Weighted clusters for the spin-1/2 Heisenberg model on a six-coordinated trigonal net, J = (1, 0.8)

Spins 1/2 sit on an infinite six-coordinated trigonal net. Its 3D cell has six sites (A1 to A6), and A2(−1,0,0) is A2 shifted by (−1,0,0) cells. Each cell's 18 bonds form two symmetry classes:
class 1, J₁ = 1: A1–A2, A1–A2(−1,0,0), A1–A4, A1–A4(0,1,0), A2–A3, A2–A3(0,0,1), A3–A5, A3–A5(0,1,0), A4–A6, A4–A6(0,0,1), A5–A6, A5–A6(1,0,0) (making a connected net)
class 2, J₂ = 0.8: A1–A3(−1,0,1), A1–A6(0,1,0), A2–A4, A2–A5(0,1,0), A3–A6, A4–A5(−1,0,1) (making chains)
H = Σ J Sᵢ·Sⱼ counts each bond once, with ħ = 1. Bound the ground-state energy per site, e.

Bounds are rounded outwards (lower ones down, upper ones up). Unless stated otherwise, gaps and percentages come from the printed numbers.

Let c₁, c₂ be the means of ⟨S·S⟩ over each class. Then e = 2c₁ + 0.8 c₂. Adding angular momenta shows 4c₁ ≥ −3/2 on a four-arm star (A1, A2, A4, A2(−1,0,0), A4(0,1,0)) and 2c₁ + c₂ ≥ −3/4 on a triangle (A1, A2, A4). Multiplying by 0.1 and 0.8 and summing gives e ≥ −0.7500.

Any state bounds e from above. These repeat a unit along the given cell vectors, perhaps with commuting or disjoint gates on top, so that interval arithmetic can evaluate them on the infinite lattice.
optimized unit | repeated by | e ≤
18 unentangled spins | (1,1,−3) (1,0,0) (0,1,0) | −0.3553
18 spins with 54 commuting gates exp(−iθSᶻSᶻ), one a bond, in local axes | (1,1,−3) (1,0,0) (0,1,0) | −0.4826
one 12-site cluster | (1,1,−2) (1,0,0) (0,1,0) | −0.4460
one 12-site cluster joined by four 3-site gates | (1,1,−2) (1,0,0) (0,1,0) | −0.4942

For Anderson's cluster bound, spread one cell's total couplings, 12 for c₁ and 4.8 for c₂, over the matching terms in a cluster, to make an operator W. Averaged over its symmetry copies, ⟨W⟩ = 6e in the ground state, so e ≥ λ/6 for its lowest eigenvalue λ. The weights can be tuned, and other terms added with weights that cancel over equivalent places, since neither changes that average. These are five of 46 clusters tried with tuned weights, each the best trade-off of bound and simplicity in its size range, except IV, picked as a weaker contrast:
I, a class-1 bond with three of its nine neighbours: A1, A2, A4, A6(0,1,0), A4(0,1,0)
II, a class-1 bond with six of its nine neighbours: A1, A2, A4, A6(0,1,0), A5(0,1,0), A4(0,1,0), A3(−1,0,1), A2(−1,0,0)
III, a class-1 bond with its nine neighbours: A1, A2, A4, A6(0,1,0), A5(0,1,0), A4(0,1,0), A3, A3(−1,0,1), A2(−1,0,0), A3(0,0,1), A1(1,0,0)
IV, a class-1 hexagon with six of its 18 neighbours: A1, A4, A6, A5(−1,0,0), A3(−1,0,0), A2(−1,0,0), A2, A1(0,−1,0), A4(0,0,−1), A6(−1,0,0), A3(−1,0,1), A5(−1,1,0)
V, a class-2 bond with its nine neighbours and two further sites: A1, A3(−1,0,1), A2(−1,0,0), A4(0,1,0), A5(−1,0,1), A4, A5(−1,1,1), A6(0,1,0), A6(−1,0,1), A2, A2(−1,0,1), A6(0,0,1), A6(0,1,1)

The table has certified lower bounds on e, with the number of free weights in brackets. The gap is from a row's best bound to the best trial state's energy, relative to that energy's magnitude, 0.4942.
cluster | sites | bonds by class | equal weights | tuned weights | added pair terms | added four-site terms | gap | seconds
I | 5 | 4+2 | −0.7779 | −0.7035 (4) | none free | none free | 42% | <0.1
II | 8 | 7+4 | −0.8553 | −0.6277 (9) | −0.6270 (17) | −0.6258 (74) | 27% | 0.4
III | 11 | 11+5 | −0.7465 | −0.6219 (14) | −0.6177 (33) | not run | 25% | 1
IV | 12 | 12+6 | −0.7578 | −0.6605 (1) | none free | none free | 34% | 0.6
V | 13 | 14+7 | −0.7116 | −0.6200 (9) | −0.6170 (20) | not run | 25% | 3
On V, tuned weights close 42% of the gap from −0.7116 and added pair terms 1.4%. The 11 sites of III beat the 12 of IV by 0.0428.

Number the sites of V from 1 to 13. Each row's terms share its weight evenly.
for | terms | equal weight | mean in a ground state of that W | tuned weight
c₁ | 1–3, 2–3 | 12/7 | −0.352 | 3.35
c₁ | 1–4, 2–5 | 12/7 | −0.074 | 2.41
c₁ | 1–6, 2–7 | 12/7 | −0.078 | 2.5
c₁ | 1–10, 2–11 | 12/7 | −0.542 | 2.39
c₁ | 4–8, 5–9 | 12/7 | −0.723 | 0.91
c₁ | 4–13, 5–12 | 12/7 | −0.108 | 0.27
c₁ | 6–12, 7–13 | 12/7 | −0.693 | 0.17
c₂ | 1–2 | 24/35 | 0.047 | 1.71
c₂ | 1–8, 2–9 | 48/35 | 0.060 | 1.59
c₂ | 4–7, 5–6 | 48/35 | 0.071 | 0.25
c₂ | 6–10, 7–11 | 48/35 | −0.054 | 1.25
Equal weights let c₁ be −0.723 on 4–8 but −0.074 on the equivalent 1–4. Tuning gives these two terms the weights 0.46 and 1.2, and both means become −0.300 in a mixture of the tuned W's lowest states. For total Sᶻ = 1/2, 3/2, 5/2, 7/2, 9/2, W's lowest levels are −3.7206, −3.7202, −3.7116, −3.6079, −3.3994, and no other sector goes below the least of them. With these rounded weights, interval Cholesky factorization proves W ≥ −3.7207, so e ≥ −0.6202. The table's −0.6200 comes from a separate certificate, with the weights tuned to seven decimals.

That optimum still tells apart operators that the lattice makes equivalent. Added terms equalize the sets (a), (b) and (c) in turn, each the best of up to four tried, using six of the eleven further free weights.
set | added terms | mean just before its turn | weight
(a) | S·S on 3–10, 3–11 | 0.164 | 0.266
(a) | S·S on 4–6, 5–7 | 0.123 | 0.004
(a) | S·S on 8–13, 9–12 | 0.073 | −0.27
(b) | S·S on 1–11, 2–10 | −0.020 | 0.128
(b) | S·S on 6–8, 7–9 | −0.016 | −0.004
(b) | S·S on 6–9, 7–8 | −0.089 | −0.124
(c) | S·S on 1–13, 2–12 | 0.087 | −0.146
(c) | S·S on 3–6, 3–7 | 0.110 | 0.119
(c) | S·S on 4–10, 5–11 | 0.101 | 0.027
The eleven earlier weights are now 3.14, 2.418, 2.446, 2.424, 0.893, 0.323, 0.356, 1.585, 1.674, 0.405, 1.136. With this rounding, W ≥ −3.7113, so e ≥ −0.6186, a gain of 0.0016. With unrounded weights, the three steps bring 58%, 24% and 18% of the gain. The table's −0.6170 comes from a separate certificate, with all 20 free weights tuned to seven decimals.

The best lower bound is the table's entry for V with added pair terms, whose certificate isn't printed. So −0.6170 ≤ e ≤ −0.4942, which is 0.1389 to 0.2617 below the unentangled state's −0.3553. Diagonalizing 18 sites with periods (1,1,0) (1,−1,−1) (0,1,−1) gives an uncertified −0.5559.
uncertified mean | optimum of cluster V | best trial state | difference × coefficient in e
c₁ | −0.2958 | −0.2312 | 0.1292
c₂ | −0.0317 | −0.0399 | −0.0066
The last column adds up to 0.1226, which differs from cluster V's gap of 0.1228 owing to rounding.

Retuning cluster V, without added terms, at other values of J₂ gives these bounds, beside its uncertified means:
J₂ | e ≥ | c₁ | c₂
0.2 | −0.6782 | −0.36 | 0.17
0.4 | −0.6474 | −0.35 | 0.14
0.6 | −0.6258 | −0.34 | 0.08
1 | −0.6394 | −0.23 | −0.18
1.2 | −0.7009 | −0.13 | −0.37
1.6 | −0.8680 | −0.08 | −0.44
Used as a trial state at another J₂, the original ground state has energy e + (c₂)(J₂ − 0.8), which can't be below that row's bound. Since e ≤ −0.4942, J₂ = 1.6 gives c₂ ≥ (−0.8680 + 0.4942)/0.8 ≥ −0.468.